How low can the lattice energy of rigid-ion CsAgO be, over all crystal structures?

Ions are modelled as classical hard spheres with central point charges: Cs⁺ of radius 1.7 Å, Ag⁺ of radius 1.15 Å and O²⁻ of radius 1.4 Å. Two ions that don't overlap have the energy Z_i Z_j/r, with r in Å, so the unit is e²/(4πε₀ Å), about 14.4 eV. The radii only define a model, which needn't reproduce a real compound. Bound E₀, the infimum of the Ewald energy per formula unit over all periodic arrangements with the composition CsAgO, at any density and with any cell.

Bounds are rounded outwards (lower ones down, upper ones up), and the separate crystals' energies up. Gaps come from the printed bounds, as does the final percentage saved, which is rounded up.

Onsager spreads each charge over its ion's surface. By Newton's theorem no pair energy changes, and the total with the self-energies Z²/(2R) is a nonnegative field energy. So E₀ ≥ −(1/1.7 + 1/1.15 + 4/1.4)/2 ≈ −(0.5882 + 0.8696 + 2.8571)/2 ≥ −2.158. Shells of like sign may overlap, since that only lowers their repulsion. So the cations' shells can grow by δ if the anions' shrink by δ. The best δ solves 1/(1.7 + δ)² + 1/(1.15 + δ)² = 4/(1.4 − δ)², and δ = −0.2 gives E₀ ≥ −(1/1.5 + 1/0.95 + 4/1.6)/2 ≈ −(0.6667 + 1.0526 + 2.5)/2 ≥ −2.110.

The contact distances are Cs–Cs 3.4, Cs–Ag 2.85, Cs–O 3.1, Ag–Ag 2.3, Ag–O 2.55, O–O 2.8, and the radius ratios are 1.21 and 0.82. Each structure type (or its antitype) below has its free parameters tuned within a range and is shrunk until ions touch. Only the nearest shells are listed.
type | O around Cs | O around Ag | touching, to 0.5% | volume (Å³) | E, at most
PbFCl (c/a = 1.69) | 5 at 3.10, 1 at 3.93 | 4 at 2.55, 8 at 4.88 | Cs–O, Ag–O | 60.9 | −1.8192
half-Heusler | 4 at 3.10, 12 at 5.94 | 4 at 3.10, 12 at 5.94 | Cs–O | 91.7 | −1.6254
The first is P4/nmm (origin choice 1) with a = 4.160 and c/a = 1.69, O at (0, 1/2, 0.21), Ag at (0, 0, 0), Cs at (0, 1/2, 0.651). Separate crystals, (1/2) Cs₂O (fluorite type, −1.62541 each) + (1/2) Ag₂O (fluorite type, −1.97599 each), give −1.8007.
The PbFCl type lies 0.2908 above the better smearing bound. No shells overlap in it, so all of that is field energy.

More generally, replace each pair energy by a smooth h_ij(r) that is no larger beyond contact. If the matrix of Fourier transforms ĥ_ij(k) is positive semidefinite, the sum of h over all pairs and self-pairs is a sum of squares over k, so E₀ ≥ −[h_CsCs(0) + h_AgAg(0) + h_OO(0)]/2. A semidefinite program takes h_ij as a Gaussian-smoothed pair energy plus a polynomial in r² times a Gaussian, and interval arithmetic verifies it. Its dual is the relaxed optimum, a set of neighbour shells (uncertified, and counted only above 0.02 neighbours) that no crystal need have. Gaps are relative to the best lattice energy found.
method | O touching Cs | O touching Ag | h_CsCs(0), h_AgAg(0), h_OO(0) | lower bound | gap | seconds (per Gaussian width)
ionic radii | – | – | 0.588, 0.870, 2.857 | −2.158 | 19% | –
shifted radii | – | – | 0.667, 1.053, 2.500 | −2.110 | 16% | –
degree 3 | 4.66 | 8.28 | 0.585, 0.949, 2.370 | −1.952 | 7.3% | 0.7
degree 7 | 4.16 | 6.93 | 0.5832, 0.9175, 2.2973 | −1.8990 | 4.4% | 0.9
degree 15 | 4.1 | 6.67 | 0.5833, 0.9181, 2.2873 | −1.8944 | 4.1% | 2.1
degree 23 | 4.1 | 6.67 | 0.58322, 0.91802, 2.28723 | −1.8943 | 4.1% | 4.2
So −1.8943 ≤ E₀ ≤ −1.8192.

nearest shells | relaxed optimum | PbFCl type
Cs around Cs | 4.64 at 5.56, 7.86 at 6.41 | 4 at 3.63, 4 at 4.16
Ag around Cs | 5.43 at 3.24, 9.2 at 4.82 | 4 at 3.22, 4 at 5.03
O around Cs | 4.1 at 3.10, 8.73 at 5.46 | 5 at 3.10, 1 at 3.93
Ag around Ag | 5.78 at 2.51, 13.4 at 4.15 | 4 at 2.94, 4 at 4.16
O around Ag | 6.67 at 2.55, 15 at 4.77 | 4 at 2.55, 8 at 4.88
O around O | 12.3 at 4.00, 7.82 at 5.93 | 8 at 4.16–4.17, 4 at 5.03
Without the hard cores between like charges, the gap grows by less than a hundredth of itself.

So forming CsAgO from the separate crystals above can save at most 5.2% of their lattice energy.